Raising a lower bound with cutting planes, one fixed square at a time: two C–C σ bonds and one lone pair of the molecule CC(O)(Cl)CF with its C1–C2 bond stretched to 1.80 Å

The molecule C₃H₆ClFO (SMILES CC(O)(Cl)CF, with its heavy atoms numbered from the left), with its C1–C2 bond stretched from 1.52 to 1.80 Å. Bond lengths in Å: C2–C5 1.53. We keep 6 electrons in 5 atom-centred combinations of RHF/6-31G orbitals, and freeze the other 52. They are 1 = sp(C2→C5), 2 = sp(C5→C2), 3 = p(O), 4 = sp(C1→C2), 5 = sp(C2→C1).

Let a_p and b_p remove an up and a down electron from orbital p, and E_pq = a_p†a_q + b_p†b_q. Then H = Σ h_pq E_pq + ½ Σ (pq|rs) (E_pq E_rs − δ_qr E_ps) is defined by these rounded integrals, with h_pq = h_qp and (pq|rs) = (qp|rs) = (rs|pq). Any others are set to zero. That can drop small repulsion integrals. With that and the rounding, this H is only a model of the active space. Energies are in millihartree.
h11 = −2655, h22 = −2093, h33 = −2427, h44 = −1873, h55 = −2606, h12 = −474, h13 = −18, h14 = −54, h15 = −94, h23 = 2, h24 = −28, h25 = −58, h34 = 7, h35 = −62, h45 = −287
(11|11) = 821, (11|22) = 493, (11|33) = 330, (11|44) = 314, (11|55) = 621, (22|22) = 790, (22|33) = 244, (22|44) = 229, (22|55) = 352, (33|33) = 757, (33|44) = 219, (33|55) = 326, (44|44) = 700, (44|55) = 420, (55|55) = 773
(12|12) = 14, (14|14) = 3, (15|15) = 58, (25|25) = 5, (35|35) = 3, (45|45) = 11
(11|12) = 23, (11|13) = −2, (11|14) = 16, (11|15) = 18, (11|25) = 3, (11|34) = −2, (11|45) = −11, (22|12) = 21, (22|14) = 10, (22|15) = 16, (22|23) = 3, (22|24) = −5, (22|25) = −28, (22|35) = 2, (33|13) = 3, (33|14) = 5, (33|15) = −21, (33|24) = −2, (33|25) = 7, (33|34) = 3, (33|45) = −3, (44|14) = −13, (44|15) = 17, (44|25) = 13, (44|34) = 2, (44|35) = −3, (44|45) = 5, (55|12) = −5, (55|13) = 2, (55|14) = 3, (55|15) = 21, (55|23) = −2, (55|25) = 24, (55|35) = −8, (55|45) = 9
(12|15) = 4, (12|25) = −2, (14|15) = −4, (15|25) = −3, (15|45) = 4

E₀ is the lowest energy of this finite-basis H for 6 electrons with total spin 0. ⟨H⟩ is linear in the moments γ_pq = ⟨E_pq⟩ and Γ(pq|rs) = ⟨E_pq E_rs⟩ − δ_qr γ_ps, the spin-free one- and two-electron reduced density matrices (RDMs). As H is real, we can take the state to be real, with γ_pq = γ_qp and Γ(pq|rs) = Γ(rs|pq) = Γ(qp|sr). Minimizing ⟨H⟩ over all values of the moments that meet a chosen set of necessary conditions is a semidefinite program, and gives a lower bound (the variational 2-RDM method, or bootstrap).

Our operators are the excitations E_pq, the triplet excitations M_pq = √6 b_p†a_q, the singlet pairs S_pq = b_q a_p + b_p a_q, the triplet pairs T_pq = √6 a_q a_p, the hole pairs S† and T†, and c_p = √2 a_p and c†. The square roots only clear fractions. Averaging a state over all directions of its spin leaves γ and Γ unchanged, so we always do so, for trial states too. Then γ and Γ determine the averages of our operators' products. Normal ordering gives
⟨E_pq†E_rs⟩ = δ_pr γ_qs + Γ(qp|rs)
⟨M_pq†M_rs⟩ = 3δ_pr γ_qs − Γ(qp|rs) − 2Γ(qs|rp)
⟨S_pq†S_rs⟩ = Γ(pr|qs) + Γ(ps|qr)
For holes, add 2δ_pq w_rs + 2δ_rs w_pq − δ_ps w_rq − δ_rq w_ps to each Γ(pq|rs), where w = δ − γ.

The N-representability conditions that we impose are:
- Sum rules, two for the number of electrons and one for the total spin: Σ γ_pp = 6, Σ_r Γ(pq|rr) = 5γ_pq and Σ_r Γ(pr|rq) = −γ_pq.
- Box bounds: 0 ≤ γ_pp ≤ 2, 0 ≤ Γ(pp|qq) ≤ 4, and any other γ is within ±1 and Γ within ±2.
- ⟨A†A⟩ ≥ 0 for each single operator A above.
- The square O†O has ⟨O†O⟩ ≥ 0 for every real combination O of the operators in a chosen basis, so that their moment matrix ⟨A†B⟩ is positive semidefinite. It has a block for each type of operator, and the constant 1 counts as type E. Complete blocks give the P (S, T), Q (S†, T†) and G (E, M) conditions.

This H is small enough to diagonalize, so we do that first. To make a trial state, we take the main kets of the exact lowest state, and optimize and round their amplitudes. This trial state, which we don't normalize, gives an upper bound. In its kets, pq creates the singlet pair a_p†b_q† + a_q†b_p†, and pp creates a_p†b_p†.
ψ = 200|12 33 45⟩ + 175|11 33 45⟩ + 167|12 33 55⟩ + 157|22 33 45⟩ + 146|22 33 55⟩ + 137|12 33 44⟩ + 136|11 33 55⟩ + 133|11 33 44⟩ + 99|22 33 44⟩ − 24|12 34 55⟩ − 21|22 34 55⟩ − 20|11 34 55⟩ + 18|12 35 44⟩ + 16|11 35 44⟩ + 14|22 35 44⟩ − 8|24 33 55⟩ − 7|11 24 33⟩ + 7|15 24 33⟩ − 6|11 25 33⟩ − 6|14 33 55⟩ − 5|11 22 33⟩ − 5|33 44 55⟩ − 3|11 23 44⟩ − 3|11 23 45⟩ + 3|13 22 45⟩ − 2|11 23 55⟩ + 2|13 22 55⟩
Its energy is U ≈ −9906.567, and its correlation energy, counted from the determinant of its most occupied natural orbitals, is 37. The orbitals hold 1.04, 0.96, 1.99, 0.93 and 1.08 electrons. By the gap we mean U minus the lower bound, and by a gain or loss a rise or fall of the lower bound. We also solve with complete blocks beforehand, and use that bound and E₀ to judge our progress and decide when to stop.

We start with the operators that act only within orbitals {1, 2, 4, 5} or {3}:
Complete blocks: c, c†
Block E: all but E13, E23, E31, E32, E34, E35, E43 and E53
Block M: all but M13, M23, M31, M32, M34, M35, M43 and M53
Block S: all but S13, S23, S34 and S35
Block S†: all but S13†, S23†, S34† and S35†
Block T: all but T13, T23, T34 and T35
Block T†: all but T13†, T23†, T34† and T35†
The bound is then −10034.7.

Instead of enlarging the basis, we now add cutting planes: single conditions ⟨O†O⟩ ≥ 0, in which O has up to 5 terms with fixed coefficients. The most violated cut on a few operators is the lowest eigenvector of their moment matrix at the minimizer. We also try 1 − θ times that matrix plus θ times the trial state's, which favours an O that nearly annihilates ψ. The eigenvectors are scaled and rounded to integers.

If the square averages to −v at the minimizer and to s in ψ, then moving the minimizer a fraction v/(v + s) of the way to ψ satisfies the cut. So its gain has the ceiling gap × v/(v + s). At each step we search all the operators, in the basis or not, for small sets that give a violated cut, and shortlist up to ten by cheap estimates that use ψ. We make their cuts for θ = 0, 0.5, 0.8 and 0.95, and discard any that the minimizer satisfies. We try the rest by solving again, and keep the best. Those that we show or work through are picked afterwards: the winner, and a random sample that favours cuts from the same set. Choices are made before rounding, and ties or very near ties are broken arbitrarily. Gains, losses and computed bounds follow from the rounded gaps, so a very small gain or loss shows as zero. Moments, matrix entries, weights and other diagnostics are each rounded from unrounded values, so they can disagree in the last digits, or show as zero when small. Numbers are computed in floating point unless they are called proved. Proved bounds are rounded outwards, and the windows between them come from the printed numbers, as do percentages. By the minimizer we mean the optimal moments, taken near their analytic centre if they aren't unique.

The dual solution is a certificate: it writes ⟨H⟩ as the bound plus nonnegative terms, such as weighted squares. A term's slack is its value in ψ, so the slacks add up to the gap and show where the bound, or ψ, falls short. In a tight certificate, an operator's square can therefore have a large weight only if the operator nearly annihilates ψ. A certificate's split into squares isn't unique, so squares that we quote in different places can come from different splits.

Step 1. The gap is 128.1. We try 20 cuts, and show 9.
Slack in each block or other part of the certificate, leaving out any that rounds to zero: box bounds 126, E 1, T† 1.
Terms with most slack, taking at most one from each block: 16(2 − Γ(35|55)) has 31; 6.0(2 + Γ(13|33)) has 12.
The minimizer has Γ(35|55) = 2 (0.07 in ψ; coefficient −16 in ⟨H⟩, counting every term with this moment). For A = S35† and B = S55†,
⟨A†A⟩ = 2 − γ33 − γ55 + Γ(33|55) + Γ(35|53) = 0.01
⟨A†B⟩ = −2γ35 + 2Γ(35|55) = 3.79, ⟨B†B⟩ = 4 − 4γ55 + 2Γ(55|55) = 0.60
In ψ, these entries are 0.01; −0.08, 0.60.
θ | O | ⟨O†O⟩ | in ψ | ceiling | gain
0 | A − B | −7.0 | 0.77 | 115 | 27.7
0.8 | 2A − B | −15 | 1.0 | 120 | 28.9
0.95 | 4A − B | −30 | 1.4 | 122 | 29.4
0.95 | 5 E34 + 4 E31 − 3 E11 + 2 E33 | −176 | 4.2 | 125 | 28.7
0.95 | 2 E32 + 2 E35 + E22 − E55 | −31 | 1.0 | 124 | 33.5
0 | E22 + E32 + E35 + E53 − E55 | −23 | 1.6 | 120 | 36.8
0.8 | E22 + E32 + E35 − E55 | −15 | 0.9 | 121 | 32.6
0.8 | 2 M35 + M55 | −22 | 1.1 | 122 | 29.4
0.8 | S35 − S55 | −6.0 | 1.7 | 100 | 23.9
We keep the square of E22 + E32 + E35 + E53 − E55. Since E35 puts an electron into the nearly full p(O), it nearly annihilates ψ, and its square averages to only 0.020 there.

Step 2. The gap is 91.3. We try 15 cuts, and show 3.
Terms with most slack: 6.0(2 + Γ(11|35)) has 13; 6.0(2 + Γ(33|35)) has 13.
The minimizer has Γ(33|35) = −2 (0.11 in ψ; coefficient 0 in ⟨H⟩) and Γ(13|33) = −2 (0.01 in ψ; coefficient 6 in ⟨H⟩). For A = S33†, B = S13†, C = S34† and D = S35†,
⟨A†A⟩ = 4 − 4γ33 + 2Γ(33|33) = 0.00
⟨A†B⟩ = −2γ13 + 2Γ(13|33) = −4.06, ⟨B†B⟩ = 2 − γ11 − γ33 + Γ(11|33) + Γ(13|31) = 0.01
⟨A†C⟩ = −2γ34 + 2Γ(33|34) = −3.74, ⟨B†C⟩ = −γ14 + Γ(13|34) + Γ(14|33) = 0.00, ⟨C†C⟩ = 2 − γ33 − γ44 + Γ(33|44) + Γ(34|43) = 0.02
⟨A†D⟩ = −2γ35 + 2Γ(33|35) = −4.25, ⟨B†D⟩ = −γ15 + Γ(13|35) + Γ(15|33) = 0.00, ⟨C†D⟩ = −γ45 + Γ(33|45) + Γ(34|53) = −0.02, ⟨D†D⟩ = 2 − γ33 − γ55 + Γ(33|55) + Γ(35|53) = 0.01
In ψ, these entries are 0; 0, 0.01; 0, 0.00, 0.02; 0, 0.00, −0.01, 0.01.
θ | O | ⟨O†O⟩ | in ψ | ceiling | gain
0 | 2A + B + C + D | −48 | <0.1 | 91 | 36.2
0.95 | 5 E34 + 4 E31 − 3 E11 + 2 E33 | −177 | 4.2 | 89 | 28.5
0.5 | M33 − M35 | −13 | 0.1 | 91 | 12.7
We keep the square of 2 S33† + S13† + S34† + S35†. The operator S35† + 0.9 S34† puts an electron into the bonding combination of sp(C2→C1) and sp(C1→C2), φ5 + 0.9φ4 (where φ_p is orbital p), which already holds 1.96 electrons. So its square averages to only 0.00055 in ψ, against 0.010 for S35† alone.

Step 3. The gap is 55.1. We try 20 cuts, and show 5.
Slack by part: box bounds 49, E 1, cuts 4, T† 1.
The minimizer has Γ(13|55) = −2 (0.01 in ψ; coefficient 4 in ⟨H⟩) and Γ(11|13) = 2 (0.01 in ψ; coefficient −4 in ⟨H⟩). For A = E11, B = E13, C = E31 and D = E55,
⟨A†A⟩ = γ11 + Γ(11|11) = 1.50
⟨A†B⟩ = γ13 + Γ(11|13) = 2.02, ⟨B†B⟩ = γ33 + Γ(13|31) = 0.95
⟨A†C⟩ = Γ(11|13) = 2, ⟨B†C⟩ = Γ(13|13) = 0, ⟨C†C⟩ = γ11 + Γ(13|31) = 0.01
⟨A†D⟩ = Γ(11|55) = 1.09, ⟨B†D⟩ = Γ(13|55) = −2, ⟨C†D⟩ = Γ(13|55) = −2, ⟨D†D⟩ = γ55 + Γ(55|55) = 1.54
In ψ, these entries are 1.50; 0.02, 0.95; 0.01, 0, 0.01; 1.09, 0.01, 0.01, 1.54.
θ | O | ⟨O†O⟩ | in ψ | ceiling | gain
0 | A − B − C − D | −14 | 1.8 | 49 | 14.2
0.8 | 2C − A + B + D | −22 | 1.8 | 51 | 14.8
0.95 | 4C − A + D | −31 | 1.0 | 53 | 15.4
0.95 | 2 E13 + 2 E23 + 2 E31 − E11 + E55 | −44 | 1.0 | 54 | 11.5
0.5 | E11 − E13 − E55 | −6.3 | 1.8 | 43 | 12.4
We keep the square of 4 E31 − E11 + E55. Since E31 puts an electron into the nearly full p(O), it nearly annihilates ψ, and its square averages to only 0.0075 there.

Step 4. The gap is 39.7. We try 18 cuts, and show 4.
Slack by part: box bounds 33.0, E 1.0, cuts 4.6, M 0.2, S 0.2, S† 0.1, T† 0.3, c† 0.3.
The minimizer has Γ(11|34) = 2 (−0.12 in ψ; coefficient −4 in ⟨H⟩) and Γ(34|44) = −2 (−0.06 in ψ; coefficient 4 in ⟨H⟩). For A = E34, B = E11 and C = E44,
⟨A†A⟩ = γ44 + Γ(34|43) = 0.03
⟨A†B⟩ = Γ(11|34) = 2, ⟨B†B⟩ = γ11 + Γ(11|11) = 1.50
⟨A†C⟩ = Γ(34|44) = −2, ⟨B†C⟩ = Γ(11|44) = 1.00, ⟨C†C⟩ = γ44 + Γ(44|44) = 1.25
In ψ, these entries are 0.024; −0.12, 1.50; −0.056, 1.00, 1.25.
θ | O | ⟨O†O⟩ | in ψ | ceiling | gain
0 | 2A − B + C | −15 | 1.1 | 37 | 15.2
0.95 | 7A + 2C − B | −80 | 3.8 | 38 | 11.5
0.8 | 3 E34 − 2 E11 + 2 E44 + E43 | −60 | 4.8 | 37 | 15.1
0.8 | 4 E35 + E11 | −14 | 2.8 | 33 | 10.6
We keep the square of 2 E34 − E11 + E44.

Step 5. The gap is 24.51. We try 14 cuts, and show 5.
Slack by part: box bounds 16.7, E 1.0, cuts 5.7, M 0.2, S 0.2, S† 0.1, T† 0.3, c† 0.3.
Terms with most slack: 6.0(2 + Γ(11|35)) has 13; the square of E22 + E32 + E35 + E53 + … with weight 2.5 has 4.1.
The minimizer has Γ(11|35) = −2 (0.12 in ψ; coefficient 0 in ⟨H⟩). For A = E35 and B = E11,
⟨A†A⟩ = γ55 + Γ(35|53) = 0.03
⟨A†B⟩ = Γ(11|35) = −2, ⟨B†B⟩ = γ11 + Γ(11|11) = 1.50
In ψ, these entries are 0.0195; 0.118, 1.498.
θ | O | ⟨O†O⟩ | in ψ | ceiling | gain
0 | 3A + 2B | −18 | 7.6 | 17.2 | 8.88
0.5 | 2A + B | −6.4 | 2.0 | 18.7 | 9.60
0.8 | 4A + B | −14 | 2.8 | 20.4 | 10.56
0.8 | 2 E53 + E11 | −2.8 | 5.7 | 8.1 | 4.16
0 | M22 − M32 | −10 | 1.7 | 20.9 | 1.70
We keep the square of 4 E35 + E11.

Step 6. The gap is 13.95. We try 14 cuts, and show 5.
Terms with most slack: the square of E22 + E32 + E35 + E53 + … with weight 2.5 has 4.1; the square of E35 + 0.25 E11 with weight 12 has 2.1; 1.0(2 + Γ(22|23)) has 2.0.
The minimizer has Γ(22|23) = −2 (−0.01 in ψ; coefficient 6 in ⟨H⟩). For A = S22† and B = S23†,
⟨A†A⟩ = 4 − 4γ22 + 2Γ(22|22) = 0.91
⟨A†B⟩ = −2γ23 + 2Γ(22|23) = −3.94, ⟨B†B⟩ = 2 − γ22 − γ33 + Γ(22|33) + Γ(23|32) = 0.01
In ψ, these entries are 0.91; 0.02, 0.01.
θ | O | ⟨O†O⟩ | in ψ | ceiling | gain
0 | A + B | −7.0 | 1.0 | 12.2 | 1.74
0.8 | 2B + A | −15 | 1.0 | 13.1 | 1.85
0.95 | 4B + A | −30 | 1.2 | 13.4 | 1.91
0.95 | 9 E32 + E22 | −34 | 1.8 | 13.2 | 1.89
0 | S22 + S23 | −6.3 | 1.7 | 11.0 | 1.58
We keep the square of 4 S23† + S22†.

Step 7. The gap is 12.04. We try 17 cuts, and show 6.
The minimizer has Γ(23|55) = −2 (−0.02 in ψ; coefficient −4 in ⟨H⟩). For A = E23, B = E32 and C = E55,
⟨A†A⟩ = γ33 + Γ(23|32) = 1.03
⟨A†B⟩ = Γ(23|23) = 0.00, ⟨B†B⟩ = γ22 + Γ(23|32) = 0.008
⟨A†C⟩ = Γ(23|55) = −2, ⟨B†C⟩ = Γ(23|55) = −2, ⟨C†C⟩ = γ55 + Γ(55|55) = 1.54
In ψ, these entries are 1.03; 0, 0.0075; −0.02, −0.02, 1.54.
θ | O | ⟨O†O⟩ | in ψ | ceiling | gain
0 | A + B + C | −5.4 | 2.5 | 8.2 | 1.35
0.5 | 2B + A + C | −9.4 | 2.5 | 9.5 | 1.56
0.8 | 4B + C | −14 | 1.5 | 10.9 | 1.79
0.95 | 10B + C | −38 | 1.9 | 11.5 | 1.88
0 | E23 + E55 | −1.4 | 2.5 | 4.3 | 0.71
0 | 3 E32 + 2 E55 | −18 | 6.0 | 9.0 | 1.48
We keep the square of 10 E32 + E55.

Step 8. The gap is 10.16. We try 17 cuts, and show 7.
The minimizer has Γ(35|55) = 0.42 (0.07 in ψ; coefficient −16 in ⟨H⟩). For A = M35, B = M55 and C = M44,
⟨A†A⟩ = 3γ55 − 2Γ(33|55) − Γ(35|53) = 0.03
⟨A†B⟩ = −3Γ(35|55) = −1.26, ⟨B†B⟩ = 3γ55 − 3Γ(55|55) = 1.86
⟨A†C⟩ = −2Γ(34|45) − Γ(35|44) = 0.10, ⟨B†C⟩ = −Γ(44|55) − 2Γ(45|54) = −1.83, ⟨C†C⟩ = 3γ44 − 3Γ(44|44) = 1.87
In ψ, these entries are 0.028; −0.225, 1.856; 0.225, −1.84, 1.87.
θ | O | ⟨O†O⟩ | in ψ | ceiling | gain
0 | 3A + 2B + C | −12 | 0.8 | 9.5 | 0.00
0.5 | 4A + 3B + 2C | −26 | 0.8 | 9.9 | 0.00
0.95 | 7A + 4B + 3C | −62 | 0.6 | 10.1 | 0.00
0 | 6 E35 + E11 | −0.42 | 3.6 | 1.06 | 0.20
0.8 | 6 E35 + 2 E11 − 2 E44 − E55 | −15 | 1.7 | 9.1 | 0.00
0.5 | 3 E35 + E11 − E55 | −2.9 | 1.3 | 7.0 | 0.00
0 | 4 T35† − T23† | −0.031 | 0.048 | 4.0 | 0.02
We keep the square of 6 E35 + E11.

With 8 cuts, the bound is −9916.53 and the gap is 9.96. We stop here, because our limited search finds no candidate that gains much, though a wider one might. These are the cuts' weights in the final certificate, and what each is now worth:
step | gain when added | weight now | loss if removed now
1 | 36.8 | 2.5 | 44.7
2 | 36.2 | 0.75 | 36.1
3 | 15.4 | 0.50 | 15.48
4 | 15.2 | 1.0 | 15.13
5 | 10.56 | 0 | 0.00
6 | 1.91 | 0.063 | 1.90
7 | 1.88 | 0.050 | 1.88
8 | 0.20 | 0.50 | 0.20
Putting the cuts' terms into the basis instead (9 more operators), so that the solver can choose the coefficients, leaves a gap of 1.352.

Completing every block, which gives all of P, Q and G, would leave a gap of 0.985. Adding the T1 and T2 conditions as well, ⟨O†O + OO†⟩ ≥ 0 for every cubic O, would leave 0.127.

The sum-of-squares certificate for the conditions that we chose, rounded to rational numbers and verified in exact arithmetic, proves E₀ ≥ −9916.53.

With the trial state, we have proved −9916.53 ≤ E₀ ≤ −9906.56, a window of 9.97, or 27% of ψ's correlation energy. Our earlier diagonalization gave E₀ ≈ −9906.69, so the lower bound is off by 9.84 and the upper by 0.13.